Euler–Rayleigh sums for a finite-range well in three dimensions

(a) A particle in three dimensions has H = p² − λv, with ħ = 1, v = r for r < 1 and v = 0 beyond. Enclose the coupling λ₁ above which it has a negative level. Also bound the next such coupling λ₂ with the same symmetry.
(b) Enclose the coupling λ₁ above which it has a negative level with angular momentum ℓ = 2. The rest is as in (a).

Bounds are rounded outwards (lower ones down, upper ones up). Gaps and percentages come from the rounded numbers as printed.

(a) The lowest state f is radial. Here ∇²f = f″ + 2f′/r, with weight r². At zero energy f ∝ 1/r outside, so f′(1) = −f(1). The regular solution of −∇²f = λvf is Σ(−λ)ᵏfₖ, with f₀ = 1, and each rⁿ in vfₖ puts rⁿ⁺²/((n + 2)(n + 3)) into fₖ₊₁. With cₖ = fₖ(1) + fₖ′(1), Σ(−λ)ᵏcₖ is entire of order ½ and equals Π(1 − λ/λⱼ). Newton's identities give sₖ = Σλⱼ⁻ᵏ, and sₖ^(−1/k) < λ₁ < sₖ₋₁/sₖ.

Order 1:
  f₁ = r³/12
  c₁ = 1/3
  s₁ = c₁ = 1/3
so λ₁ ≥ 3.

Order 2:
  f₂ = r⁶/504
  c₂ = 1/72
  s₂ = c₁s₁ − 2c₂ = 1/9 − 1/36 = 1/12
so λ₁ ≥ 3.464 and λ₁ ≤ 4.

Order 3:
  f₃ = r⁹/45360
  c₃ = 1/4536
  s₃ = c₁s₂ − c₂s₁ + 3c₃ = 1/36 − 1/216 + 1/1512 = 1/42
so λ₁ ≥ 3.47602 and λ₁ ≤ 3.5.

Order 4:
  f₄ = r¹²/7076160
  c₄ = 1/544320
  s₄ = c₁s₃ − c₂s₂ + c₃s₁ − 4c₄ = 1/126 − 1/864 + 1/13608 − 1/136080 = 23/3360
so λ₁ ≥ 3.476585 and λ₁ ≤ 3.478261.

Order 5:
  f₅ = r¹⁵/1698278400
  c₅ = 1/106142400
  s₅ = c₁s₄ − c₂s₃ + c₃s₂ − c₄s₁ + 5c₅ = 23/10080 − 1/3024 + 1/54432 − 1/1632960 + 1/21228480 = 43/21840
so λ₁ ≥ 3.4766168 and λ₁ ≤ 3.4767442.

So 3.4766168 ≤ λ₁ ≤ 3.4767442, a gap of 0.0037% of λ₁ itself. Numerically (uncertified) λ₁ ≈ 3.47661901. On the same scale the lower bounds 3.0000000, 3.4640000, 3.4760200, 3.4765850 and 3.4766168 miss it by 14%, 0.36%, 0.017%, 0.00098% and under 0.0001%, and the upper bounds 4.0000000, 3.5000000, 3.4782610 and 3.4767442 by 15%, 0.67%, 0.047% and 0.0036%.

Removing the first term from s₃, which works best, gives λ₂ ≥ (1/42 − 1/3.4767442³)^(−1/3) ≥ 40.7, against about 44.1 (uncertified).

(b) Writing ψ = r²Yf(r), with Y a spherical harmonic, makes f a radial function in 7 dimensions, with ∇²f = f″ + 6f′/r and weight r⁶. At zero energy f ∝ 1/r⁵ outside, so f′(1) = −5f(1). The regular solution of −∇²f = λvf is Σ(−λ)ᵏfₖ, with f₀ = 1, and each rⁿ in vfₖ puts rⁿ⁺²/((n + 2)(n + 7)) into fₖ₊₁. With cₖ = fₖ(1) + fₖ′(1)/5, Σ(−λ)ᵏcₖ is entire of order ½ and equals Π(1 − λ/λⱼ).

Order 1:
  f₁ = r³/24
  c₁ = 1/15
  s₁ = c₁ = 1/15
so λ₁ ≥ 15.

Order 2:
  f₂ = r⁶/1584
  c₂ = 1/720
  s₂ = c₁s₁ − 2c₂ = 1/225 − 1/360 = 1/600
so λ₁ ≥ 24.4 and λ₁ ≤ 40.

Order 3:
  f₃ = r⁹/199584
  c₃ = 1/71280
  s₃ = c₁s₂ − c₂s₁ + 3c₃ = 1/9000 − 1/10800 + 1/23760 = 1/16500
so λ₁ ≥ 25.45 and λ₁ ≤ 27.5.

Order 4:
  f₄ = r¹²/40715136
  c₄ = 1/11975040
  s₄ = c₁s₃ − c₂s₂ + c₃s₁ − 4c₄ = 1/247500 − 1/432000 + 1/1069200 − 1/2993760 = 43/18480000
so λ₁ ≥ 25.604 and λ₁ ≤ 26.047.

So 25.604 ≤ λ₁ ≤ 26.047, a gap of 1.7% of λ₁ itself. Numerically (uncertified) λ₁ ≈ 25.6382. On the same scale the lower bounds 15.000, 24.400, 25.450 and 25.604 miss it by 41%, 4.8%, 0.73% and 0.13%, and the upper bounds 40.000, 27.500 and 26.047 by 56%, 7.3% and 1.6%.

Removing the first term from s₂, which works best, gives λ₂ ≥ (1/600 − 1/26.047²)^(−1/2) ≥ 72, against about 95.9 (uncertified).